Bose–Hubbard model on the two-leg ladder at filling 1/3

Each site of the infinite two-leg ladder holds any number of bosons, n = b†b. A site has 2 leg bonds and 1 rung bond.
H = −Σ_leg K_ij − 2 Σ_rung K_ij + Σ u_i, with K_ij = b_i†b_j + h.c. and u = 8n(n − 1).
Bound e, the lowest energy per site at mean density ⟨n⟩ = 1/3.

Bounds and percentage ranges are rounded outwards (lower ends down, upper ends up). Gaps and other percentages come from the printed numbers.

Anderson's bound writes H as a sum of overlapping cluster Hamiltonians h, each at least its lowest level. A chemical potential handles the density: replacing u by v = u + 4n shifts e by 4/3. Each h conserves N = Σ n, so small N can be diagonalized (levels at or near the minimum are rounded down, to certified floors). For the tail of large N, h is bounded by a sum of one-site floors, since ±K_ij ≤ n_i + n_j.
A leg bond has h = −K₁₂ + ¼(v₁ + v₂). On |1, 1⟩, |2, 0⟩ (symmetrized) it is [2, −2; −2, 6]. For N = 0…2 the lowest levels are 0, −0.0001, 1.172. For whole n the floor is 2n² − 2n ≥ 0 on each end, so h ≥ 0 for all N.
A rung bond has 2 times the h of a leg bond.
So e ≥ −4/3 − 0.0001 + 1/2 × (−0.0002) ≥ −1.334.

For the star of bonds around a site, let h be 0.5u + 1.39n at the centre, plus the mean of 0.32u + 0.41n − K over its 2 leg neighbours, plus 0.18u + 0.65n − K for its rung neighbour. For N = 0…4 the lowest levels are 0, −0.3966, −0.3972, −0.085, 1.017. For whole n the floor is 4n² − 4.61n ≥ 2n − 2.61 on the centre, 1.28n² − 1.575n ≥ 2n − 2.295 on each of 2 tips and 1.44n² − 1.79n ≥ 2n − 2.35 on one tip, so h ≥ 2N − 9.55, which is at least 0.45 from N = 5 on. The stars add up to H with u replaced by u + 2.45n, so e ≥ −49/60 − 0.3972 ≥ −1.214.

Trial states bound e from above. The best Gutzwiller product of one-site states that was found has probabilities P(0), P(1), … ≈ 0.673, 0.321, 0.006, <0.001, … with |⟨b⟩| = 0.53. From its unrounded amplitudes, on-site energy 0.103 and hopping −1.119 give e ≤ −1.016. Products of clusters of 2 sites, holding all the rung bonds, give −1.060. Matrix-product states of bond dimension 2, 4, 8 and 12 give −1.104, −1.116, −1.119 and −1.119.

In the table, a cluster's bonds first have equal weights within a class, each with its share of its ends. Then each u, n and bond gets its own weight. The chemical potential is optimized for every entry. Sectors up to the listed N are certified one by one, on symmetric states, which hold the lowest level by Perron–Frobenius. A double star is a bond and every bond that touches it. 'With all neighbours' adds every adjacent site, and all bonds among them. A ball of radius 2 has the sites within two steps of one, and their bonds. Gaps from the reweighted bounds to −1.119 are relative to T = 1.18, the size of the hopping energy in the matrix-product state.
clusters | sites | N ≤ | states in the largest sector | e ≥ (equal) | e ≥ (reweighted) | gap | seconds
bonds | 2, 2 | 24 | 13 | −1.334 | −1.334 | 18% | 0.2
stars | 4 | 5 | 34 | −1.232 | −1.214 | 8.1% | 0.1
4-rings | 4 | 5 | 14 | −1.202 | −1.202 | 7.0% | 0.03
double stars | 6, 6 | 7 | 396 | −1.204 | −1.183 | 5.4% | 0.5
two 4-rings on one bond | 6 | 7 | 208 | −1.186 | −1.178 | 5.0% | 0.2
bonds with all neighbours | 6, 6 | 7 | 396 | −1.189 | −1.178 | 5.0% | 0.6
balls of radius 2 | 8 | 11 | 16038 | −1.156 | −1.149 | 2.5% | 3
4-rings with all neighbours | 8 | 9 | 2860 | −1.155 | −1.145 | 2.2% | 0.4
sections 5 sites long | 10 | 13 | 124586 | −1.147 | −1.137 | 1.5% | 36

Once averaged over the lattice's symmetries, a state has the same ⟨n⟩, ⟨u⟩ and ⟨K⟩ throughout each class, and reweighting exploits that. The optimum of the equally weighted sections 5 sites long has these uncertified averages:
part | averages | its best share of the class's u or K
α: 4 sites of degree 2 | ⟨n⟩ = 0.36, ⟨u⟩ = 0.047 | 0.13
β: 4 sites of degree 3 | ⟨n⟩ = 0.32, ⟨u⟩ = 0.059 | 0.51
γ: 2 sites of degree 3 | ⟨n⟩ = 0.32, ⟨u⟩ = 0.055 | 0.36
2 rung bonds α–α | ⟨K⟩ = 0.69 | 0.10
4 leg bonds α–β | ⟨K⟩ = 0.59 | 0.32
2 rung bonds β–β | ⟨K⟩ = 0.60 | 0.52
4 leg bonds β–γ | ⟨K⟩ = 0.54 | 0.68
1 rung bond γ–γ | ⟨K⟩ = 0.60 | 0.38
After reweighting, ⟨u⟩ = 0.057 on sites, ⟨K⟩ = 0.63 on rung bonds and ⟨K⟩ = 0.57 on leg bonds. Leaving the weights of n, of u or of the bonds unoptimized gives −1.142, −1.142 or −1.145. With all weights free, also making equivalent sites agree on every P(n) up to n = 4 adds nothing visible. At the reweighted optimum (−1.137) the 10-site cluster has N = 3 and 4 with weights 0.67 and 0.33, and P(n) ≈ 0.670, 0.326, 0.004, <0.001, … on a site of degree 3, against 0.670, 0.326, 0.004, <0.001, … in the matrix-product state. Thus −1.137 ≤ e ≤ −1.119, and the Gutzwiller bound is too high by 8.7% to 11% of T.

With the hopping scaled by s, using reweighted 4-rings with all neighbours:
s | e ≥ | Gutzwiller e ≤ | its largest |⟨b⟩|
1/4 | −0.274 | −0.231 | 0.49
1/2 | −0.557 | −0.479 | 0.51
3/4 | −0.848 | −0.741 | 0.52
5/4 | −1.448 | −1.300 | 0.54
3/2 | −1.755 | −1.592 | 0.54
2 | −2.378 | −2.194 | 0.55
As e is concave in s, the true hopping energy at s = 1 is at least (−2.378 + 1.119)/1 = −1.259 and at most (−1.119 + 0.274)/0.75 < −1.126.